Density-matrix conditions for a C₁₀H₁₀ hydrocarbon with one triangle in the extended Hubbard model

The molecule is C₁₀H₁₀, with the SMILES C=CC(=C)C=CC=C1C=C1. Its 10 carbons, numbered in that order, have one π orbital each, and the 10 bonds are 1–2–3–4, 5–6–7–8–9–10, 3–5 and 8–10. The Hamiltonian is H = −t Σ hᵢⱼ + U Σ nᵢ↑nᵢ↓ + V Σ (nᵢ − 1)(nⱼ − 1), where hᵢⱼ = Σσ (c†ᵢσ cⱼσ + h.c.) hops along a bond. Here t = 1, U = 8 and V = 1 on the bonds, so energies are in units of t.

We bound E₀, the lowest energy of this finite lattice model with 10 π electrons and any spin, by minimizing ⟨H⟩ under conditions that every two-electron density matrix obeys. The dual solutions are verified in interval arithmetic.

Bounds are rounded outwards (lower ones down, upper ones up, after a tiny safety margin that can shift even round values). Gaps, gains and their percentages come from the printed numbers.

The Hückel levels are −2.240, −1.940, −1.255, −0.697, −0.132, 0.598, 1 (twice), 1.659 and 2.007, so 10 free electrons close a shell below a gap of 0.730. The best determinant found, which breaks spin symmetry with |n↑ − n↓| up to 0.96, gives E₀ ≤ −2.527 and a Lanczos vector of spin 0 over 63,504 determinants gives E₀ ≤ −3.505, a correlation energy of 0.978.

Averaged over spin rotations and the symmetry (9↔10), the one- and two-electron density matrices have 1883 distinct entries, which fix ⟨H⟩ and are tied by ⟨Σnᵢ⟩ = 10 and ⟨c†c(Σnᵢ − 10)⟩ = 0. Condition D asks for ⟨A†A⟩ ≥ 0 for every combination A of products cc, which gives blocks of 55 singlet and 45 triplet pairs. Alone, it lets all 45 electron pairs take the ground state of two electrons with the one-body terms divided by 9, after the products of charges are expanded. That energy is at least −0.9963 for a singlet and −0.9963 for a triplet, so E₀ ≥ 10 + 45×(−0.9963) = −34.8335. This puts 5.31 electrons in one orbital.

Q does the same for c†c†, and G for c†c less a constant, with 100 charge and 100 spin operators. T1 and T2 ask for ⟨A†A + AA†⟩ ≥ 0 with A made of ccc or of c†cc, in which three-electron terms cancel. Here their terms lie on at most two atoms or on one of the 10 connected triples. Symmetry splits the blocks further.

conditions | largest block | seconds | E₀ ≥ | gap/correlation energy
DQ | 46 | 3.2 | −10.001 | 664%
DG | 82 | 9.6 | −4.048 | 56%
DQG | 82 | 12 | −3.940 | 44%
DQG + T1 | 90 | 13 | −3.699 | 20%
DQG + T2 terms within a bond | 82 | 11 | −3.869 | 37%
DQG + T2 terms on any two atoms | 228 | 20 | −3.644 | 14%
DQG + T1 + T2 | 279 | 33 | −3.564 | 6.0%

The optima found violate the missing conditions by these lowest eigenvalues, for A with a unit vector of coefficients over distinct products of spin orbitals.

optimum | Q (singlet, triplet) | G (charge, spin) | T1 (spin ½, 3/2) | T2 (spin ½, 3/2)
D | −4.0, −4.0 | −20, −21 | −3.9, −1.5 | −13, −12
DQ | imposed | −1.7, −1.1 | −0.50, −0.50 | −1.7, −1.1
DG | −0.071, −0.034 | imposed | −0.053, −0.054 | −0.12, −0.093
DQG | imposed | imposed | −0.024, −0.070 | −0.081, −0.081
DQG + T1 | imposed | imposed | imposed | −0.10, −0.071

A most violated T2 operator at the DQG optimum has 1%, 98% and 1% of its weight on one, two and three atoms. Of the 0.376 that T1 and T2 gain together, T1 alone brings 64% and T2 within bonds 19%. Taking one block out of DQG lowers its unrounded bound by 6.061 for G's charge block, 0.402 for G's spin block, 0.113 for D's singlets and 0.105 for Q's singlets, and by under 0.001 for D's triplets or Q's triplets. Some of the uncertified optimal moments compare with the symmetry-averaged trial state's as follows.

moment | DQ | DQG | all five | trial state
⟨n₁⟩ | 1.000 | 1.001 | 1.000 | 1.000
⟨n₂⟩ | 1.000 | 1.001 | 1.000 | 1.000
⟨n₃⟩ | 1.000 | 1.002 | 1.001 | 1.000
⟨n₄⟩ | 1.000 | 1.001 | 1.000 | 1.000
⟨n₅⟩ | 1.000 | 1.002 | 1.001 | 1.000
⟨n₁↑n₁↓⟩ | 0.000 | 0.032 | 0.032 | 0.032
⟨n₂↑n₂↓⟩ | 0.000 | 0.045 | 0.046 | 0.045
⟨n₃↑n₃↓⟩ | 0.000 | 0.057 | 0.060 | 0.057
⟨n₄↑n₄↓⟩ | 0.000 | 0.027 | 0.029 | 0.030
⟨n₅↑n₅↓⟩ | 0.000 | 0.044 | 0.047 | 0.044
⟨h₁₂⟩ | 0.000 | 0.904 | 0.919 | 0.931
⟨h₂₃⟩ | 0.000 | 0.580 | 0.503 | 0.462
⟨h₃₄⟩ | 0.000 | 0.772 | 0.819 | 0.859
⟨h₃₅⟩ | 0.000 | 0.655 | 0.572 | 0.489
⟨h₅₆⟩ | 0.000 | 0.781 | 0.825 | 0.855
⟨S₁·S₂⟩ | 0.000 | −0.612 | −0.613 | −0.632
⟨S₂·S₃⟩ | 0.000 | −0.281 | −0.214 | −0.185
⟨S₃·S₄⟩ | 0.000 | −0.502 | −0.515 | −0.556
⟨S₃·S₅⟩ | 0.000 | −0.352 | −0.262 | −0.209
natural occupation 4 | 1.000 | 1.397 | 1.404 | 1.416
natural occupation 5 | 1.000 | 1.155 | 1.247 | 1.301
natural occupation 6 | 1.000 | 0.699 | 0.705 | 0.677
natural occupation 7 | 1.000 | 0.604 | 0.562 | 0.561

As the electron number N varies, the first three rungs give these lower bounds.

N | best determinant | trial spin | E₀ ≤ | DQ | DG | DQG | last gap/correlation energy
8 | −5.031 | 0 | −6.790 | −10.010 | −7.849 | −7.701 | 52%
9 | −3.998 | 1/2 | −5.447 | −10.065 | −6.722 | −6.535 | 75%
10 | −2.527 | 0 | −3.505 | −10.001 | −4.048 | −3.940 | 44%
11 | 3.986 | 1/2 | 3.003 | −2.077 | 0.472 | 1.722 | 130%
12 | 10.946 | 1 | 9.822 | 5.952 | 6.139 | 8.803 | 91%